Freezing one spin at a time: a lower bound for a C₁₄H₁₄ dianion with one hexagon in the Hubbard model

The neutral parent is C₁₄H₁₄, with the SMILES [CH2]C([CH2])=CC1=C(C=C)C(=C)C=CC1=C. Its 14 carbons, numbered in that order, have one π orbital each, and the 14 bonds are 1–2–3, 4–5–6–7–8, 9–10, 11–12–13–14, 2–4, 5–13, 6–9 and 9–11. The Hamiltonian is H = −t Σ hᵢⱼ + U Σ nᵢ↑nᵢ↓, where hᵢⱼ = Σσ (c†ᵢσ cⱼσ + h.c.) hops along a bond. Here t = 1 and U = 1, so energies are in units of t.

We bound E₀, the lowest energy of this finite lattice model with 16 π electrons, from below using only 14×14 matrices.

Bounds are rounded outwards (lower ones down, upper ones up), unless marked “about”. Gaps and percentages come from the printed numbers.

The Hückel levels are ±2.3699, ±1.8077, ±1.5664, ±1.3410, ±0.8408, ±0.3965 and 0 (twice), so 16 free electrons close a shell below a gap of 0.3965. Minimizing the one-body part and the interaction separately gives about −14.64. From above, the best determinant found gives −11.961 and a matrix-product state of bond dimension 200 gives E₀ ≤ −12.217, a correlation energy of 0.256.

Every multiplet has a state with eight electrons of each spin. Write H = H↑ + H↓, where H↑ has the up spins' one-body terms and half of the interaction. The down electrons don't move in H↑ (a Falicov–Kimball model), so its minimum is found by freezing them on eight atoms, raising those by 0.5, and filling the lowest eight levels. H↓ has the same minimum. There are 3,003 patterns, in 2,211 symmetry classes, and all were bounded in interval arithmetic in 0.3 s. These are the lowest eight and the highest two. A bond is cut if just one of its ends holds a frozen electron.

frozen on | equivalent patterns | bonds cut | moving electrons there | energy ≥
{2, 5, 7, 9, 11, 12, 13, 14} | 1 | 9 | 3.54 | −6.4398
{2, 5, 6, 7, 9, 12, 13, 14} | 1 | 8 | 3.54 | −6.4146
{2, 5, 7, 8, 9, 12, 13, 14} | 1 | 10 | 3.58 | −6.4069
{2, 4, 5, 7, 9, 12, 13, 14} | 1 | 9 | 3.59 | −6.4037
{2, 5, 6, 7, 9, 11, 12, 14} | 1 | 9 | 3.59 | −6.4023
{2, 5, 7, 8, 9, 11, 12, 14} | 1 | 11 | 3.62 | −6.3945
{2, 5, 7, 9, 10, 12, 13, 14} | 1 | 10 | 3.63 | −6.3928
{2, 5, 7, 9, 10, 11, 12, 13} | 1 | 9 | 3.62 | −6.3923
{1, 2, 3, 4, 6, 7, 8, 10} | 1 | 4 | 4.72 | −5.8933
{1, 3, 4, 5, 6, 7, 8, 10} | 1 | 6 | 4.73 | −5.8912

With {2, 5, 7, 9, 11, 12, 13, 14} frozen, the filled levels are −2.046, −1.551, −1.172, −1.004, −0.592, −0.075 and 0 (twice), and the next is 0.764. Before rounding, the filled levels add up to the table's first energy, so E₀ ≥ 2×(−6.4398) = −12.8796. That closes 73% of the distance from −14.64 to the upper bound and leaves 259% of the correlation energy.

Nothing yet makes the frozen and the moving electrons share one density, as the two spins do at Sᶻ = 0 in any multiplet. Adding Σ wᵢ(nᵢ↑ − nᵢ↓) to H↑ and subtracting it from H↓ leaves H unchanged, and keeps the halves mirror images. A moving electron now pays wᵢ and a frozen one −wᵢ. The table gives mean densities per spin and atom for the pattern above, each rounded on its own, and tuned values of w, with w₁ = 0.

equivalent atoms | frozen | moving | trial state | w
1, 3 | 0 | 0.83 | 0.74 | 0
2 | 1 | 0.42 | 0.54 | −0.13
4 | 0 | 0.70 | 0.59 | −0.08
5 | 1 | 0.41 | 0.52 | −0.13
6 | 0 | 0.66 | 0.61 | −0.09
7 | 1 | 0.40 | 0.52 | −0.13
8 | 0 | 0.71 | 0.59 | −0.08
9 | 1 | 0.43 | 0.52 | −0.13
10 | 0 | 0.74 | 0.59 | −0.07
11 | 1 | 0.52 | 0.50 | −0.12
12 | 1 | 0.46 | 0.51 | −0.12
13 | 1 | 0.51 | 0.50 | −0.13
14 | 1 | 0.40 | 0.52 | −0.1

lowest patterns now | bonds cut | filled levels' sum ≥ | Σw over the pattern | energy ≥
{1, 3, 4, 6, 8, 9, 11, 13} | 12 | −6.7903 | −0.63 | −6.1603
{1, 2, 4, 6, 8, 9, 11, 13} | 10 | −6.9202 | −0.76 | −6.1602
{1, 3, 4, 6, 8, 9, 12, 14} | 12 | −6.7580 | −0.6 | −6.1580
{1, 2, 5, 6, 8, 9, 12, 14} | 11 | −6.9371 | −0.78 | −6.1571
{1, 2, 4, 6, 8, 9, 12, 14} | 10 | −6.8868 | −0.73 | −6.1568
{1, 2, 4, 5, 7, 9, 12, 14} | 11 | −6.9767 | −0.82 | −6.1567

So E₀ ≥ 2×(−6.1603) = −12.3206, and the gap shrinks by 84%, to 40% of the correlation energy. For other U and electron numbers N the same steps give:

U | N | a lowest pattern at w = 0 | bonds cut | E₀ ≥ | with tuned w | E₀ ≤ (determinant)
−4 | 16 | {1, 3, 4, 6, 8, 10, 11, 13} | 14 | −41.103 | −40.635 | −38.443
0.5 | 16 | {2, 5, 7, 9, 11, 12, 13, 14} | 9 | −14.705 | −14.404 | −14.298
2 | 16 | {2, 5, 7, 9, 11, 12, 13, 14} | 9 | −9.529 | −8.700 | −7.564
4 | 16 | {2, 5, 6, 7, 9, 12, 13, 14} | 8 | −3.724 | −2.620 | −0.120
8 | 16 | {2, 5, 6, 7, 9, 12, 13, 14} | 8 | 6.102 | 7.295 | 10.506
16 | 16 | {2, 5, 6, 7, 9, 12, 13, 14} | 8 | 23.480 | 24.318 | 27.543
1 | 14 | {2, 4, 6, 8, 10, 11, 13} | 13 | −13.935 | −13.935 | −13.387
1 | 18 | {2, 5, 6, 7, 8, 9, 11, 12, 13} | 6 | −10.947 | −10.152 | −9.907